Frustrating spins 1 on a centred octahedron

All 7 sites have spin s = 1. H = Σ J Sᵢ·Sⱼ over 18 bonds:
J = 3 on 1–2, 2–3, 2–5, 2–6
J = 2 on 1–7, 3–7, 4–7, 5–7, 6–7
J = x on 1–3, 1–4, 1–5, 2–7, 3–4, 3–6, 4–5, 4–6, 5–6
As x rises from 0, bound the first point x* at which the ground state's total spin changes.

Bounds are rounded outwards (lower ones down, upper ones up), and the intercepts and slopes of the states' lines are rounded up. Percentages come from the printed bounds.

Write H = A + xB. For x ≤ 0, Lieb–Mattis applies to the sublattices {1,3,4,5,6} and {2,7}, of spins 5×1 = 5 and 2×1 = 2, so S = 3. Let E be the lowest energy with S = 3, and F that of the other 7 sectors. Certified diagonalization (<0.1 s) gives, at x = 0:
S | multiplets | energy ≥ | slope ⟨B⟩ ≤
0 | 36 | −18.001 | −2.999
1 | 91 | −23.001 | 0.001
2 | 105 | −24.885 | 3.767
3 | 84 | −26.910 | 8.779
4 | 49 | −18.384 | 8.673
5 | 21 | −7.577 | 8.567
6 | 6 | 5.778 | 8.651
The one sector left out has energy ≥ 21.999.

Split B into solvable pieces, with S(…) summing spins:
  0.5 S(1,6)·S(3,5) ≥ −0.5×2×(2 + 1) = −3
  0.25 S(1,3,4)² ≥ 0; likewise S(1,4,5)², S(3,4,6)² and S(4,5,6)²
  S₂·S₇ ≥ −1×(1 + 1) = −2
Pairs in several pieces get their full J: 2×0.5 = 1 on 1–3, 1–4 (and pairs equivalent by symmetry). Subtract the squares' s(s+1) terms, 3×2 = 6. So B ≥ −3 − 2 − 6 = −11. By Weyl, F ≥ −24.885 − 11x while E's state at x = 0 gives E ≤ −26.909 + 8.779x, so x* ≥ 2.024/19.779 ≥ 0.102.

E and F are concave, so they lie above their chords and below their states' lines ⟨A⟩ + x⟨B⟩. The spin holds while one of E's lines is under F's chords, and has changed once one of F's lines is under E's chords. A coarse scan first finds the spin changed at x = 1, so start there.
x = 1: E ≥ −18.293 with line −26.639 + 8.348x, and F ≥ −23.001 (S = 1) with line −22.999 + 0.001x.
  −26.909 + 8.779x minus F's chord is −2.024 at 0 and 4.871 at 1, so x* ≥ 1×2.024/6.895 ≥ 0.29.
  S = 2's line from x = 0, −24.884 + 3.767x, minus E's chord is 2.026 at 0 and −2.824 at 1, so x* ≤ 1×2.026/4.85 ≤ 0.42.
x = 0.35: E ≥ −23.852 with line −26.894 + 8.695x, and F ≥ −23.578 (S = 2) with line −24.871 + 3.697x.
  [0, 0.35] is safe: at worst, at 0.35, −23.850 < −23.578.
  −26.894 + 8.695x minus F's chord is −0.27275 at 0.35 and 4.802 at 1, so x* ≥ 0.35 + 0.65×0.27275/5.07475 ≥ 0.384.
  −24.871 + 3.697x minus E's chord is 0.27495 at 0.35 and −2.881 at 1, so x* ≤ 0.35 + 0.65×0.27495/3.15595 ≤ 0.407.
x = 0.42: E ≥ −23.2433 with line −26.8853 + 8.6719x, and F ≥ −23.3192 (S = 2) with line −24.8643 + 3.6792x.
  −26.8853 + 8.6719x minus F's chord is −0.272135 at 0.35 and 0.076098 at 0.42, so x* ≥ 0.35 + 0.07×0.272135/0.348233 ≥ 0.4047.
  −24.8643 + 3.6792x minus E's chord is 0.27542 at 0.35 and −0.075736 at 0.42, so x* ≤ 0.35 + 0.07×0.27542/0.351156 ≤ 0.4050.

So 0.4047 ≤ x* ≤ 0.4050. The width is 0.074% of the lower end, and Weyl's bound reached 25% of that end. To first order in x, S = 2 would cross at (−24.885 + 26.91)/(8.779 − 3.767) ≈ 0.404. Classical spins start to cant near 0.396. Further diagonalization finds a ground state with S = 2 at x = 0.406; S = 1 at x = 1; S = 0 at x = 2, 3, 4, 6, 10 and 20.